Spectral gap of a quantum graph with ten vertices and 14 wires

The wires are AB, AC, AF, AH, BD, BI, CE, CF, CG, DE, DG, EJ, FH, GH of length 1. The Hamiltonian is −d²/dx², with ψ continuous and outgoing slopes that add up to zero at each vertex, so λ₁ = 0. Bound the gap λ₂. Does an extra wire raise it or lower it?

Bounds are rounded outwards (lower ones down, upper ones up). Percentages and ratios come from the printed bounds.

Cutting BI or EJ disconnects the graph, so rearrangement compares it only with an interval of the same length 14 (Nicaise): λ₂ ≥ π²/196 ≥ 0.0503.

From above, take ψ linear on each wire, with A = −1, B = 0, C = 0, D = 1, E = 2, F = −1, G = 0, H = −1, I = 0, J = 3.

wire | ℓ | ∫ψ′² | ∫ψ | ∫ψ²
AB | 1 | 1 | −1/2 | 1/3
AC | 1 | 1 | −1/2 | 1/3
AF | 1 | 0 | −1 | 1
AH | 1 | 0 | −1 | 1
BD | 1 | 1 | 1/2 | 1/3
BI | 1 | 0 | 0 | 0
CE | 1 | 4 | 1 | 4/3
CF | 1 | 1 | −1/2 | 1/3
CG | 1 | 0 | 0 | 0
DE | 1 | 1 | 3/2 | 7/3
DG | 1 | 1 | 1/2 | 1/3
EJ | 1 | 1 | 5/2 | 19/3
FH | 1 | 0 | −1 | 1
GH | 1 | 1 | −1/2 | 1/3
all | 14 | 12 | 1 | 15

With its mean removed, λ₂ ≤ 12/(15 − 1²/14) = 168/209 ≤ 0.8039.

On all such functions, ∫ψ′² − 0.78∫ψ² has the diagonal (2.96, 2.22, 2.96, 2.22, 2.22, 2.22, 2.22, 2.22, 0.74, 0.74) and the off-diagonals −1.13 for ℓ = 1. Of its pivots 2.96, 1.79, 2.42, 1.48, 0.622, −1.79, 6.19, 3.60, 0.108, 0.025, one is negative, so these functions' gap exceeds 0.78. The rest of a general ψ vanishes at the vertices, adds its energy without a cross term, and costs at least π². By Cauchy–Schwarz, 1/λ₂ ≤ 1/0.78 + 1/π², so λ₂ ≥ 0.7228. Dividing the wires into equal elements, the same two arguments give:

length | nodes | lower | upper | width/upper | time
1 | 10 | 0.736 | 0.797 | 7.7% | 2 ms
1/2 | 24 | 0.745 | 0.761 | 2.1% | 2 ms
1/4 | 52 | 0.7477 | 0.7514 | 0.49% | 4 ms
1/8 | 108 | 0.74826 | 0.74915 | 0.12% | 10 ms

On a wire of length ℓ, a solution of energy k² is fixed by its end values, which allows an exact count. The number of levels below k² is Σ⌊kℓ/π⌋ plus the number of negative Gaussian pivots of the vertex matrix with diagonal Σ cot kℓ and off-diagonals −1/sin kℓ.

Here every kℓ is below π, so only the pivots count.

k | pivots, A to J | count
0.86511 | 3.41, 2.05, 2.78, 1.68, 0.650, −2.65, 6.55, 4.01, 0.101, 6.2×10⁻⁶ | 1
0.86512 | 3.41, 2.05, 2.78, 1.68, 0.650, −2.65, 6.55, 4.01, 0.101, −3.0×10⁻⁵ | 2

The count alone gives 0.748415 ≤ λ₂ ≤ 0.748433, and its lower bound is 15 times the first one.

An extra wire adds both a connection and some length. The same count is repeated for four of the 45 pairs of vertices, starting where the trial ψ differs most.

added | ℓ | trial ψ at its vertices | new λ₂ ≥ | new λ₂ ≤ | change of midpoint
AJ | 1 | −1, 3 | 0.80305 | 0.80306 | +7.3%
AJ | 3 | −1, 3 | 0.56626 | 0.56627 | −24%
AJ | 8 | −1, 3 | 0.16414 | 0.16415 | −78%
CE | 1 | 0, 2 | 0.76775 | 0.76776 | +2.6%
CE | 3 | 0, 2 | 0.56839 | 0.56840 | −24%
CE | 8 | 0, 2 | 0.18504 | 0.18505 | −75%
BH | 1 | 0, −1 | 0.72476 | 0.72478 | −3.2%
BH | 3 | 0, −1 | 0.60613 | 0.60614 | −19%
BH | 8 | 0, −1 | 0.18996 | 0.18997 | −75%
AF | 1 | −1, −1 | 0.70366 | 0.70367 | −6.0%
AF | 3 | −1, −1 | 0.55807 | 0.55808 | −25%
AF | 8 | −1, −1 | 0.18516 | 0.18517 | −75%

Among these, the largest rise is 7.3%, for AJ of length 1, and the largest fall is 78%, for AJ of length 8.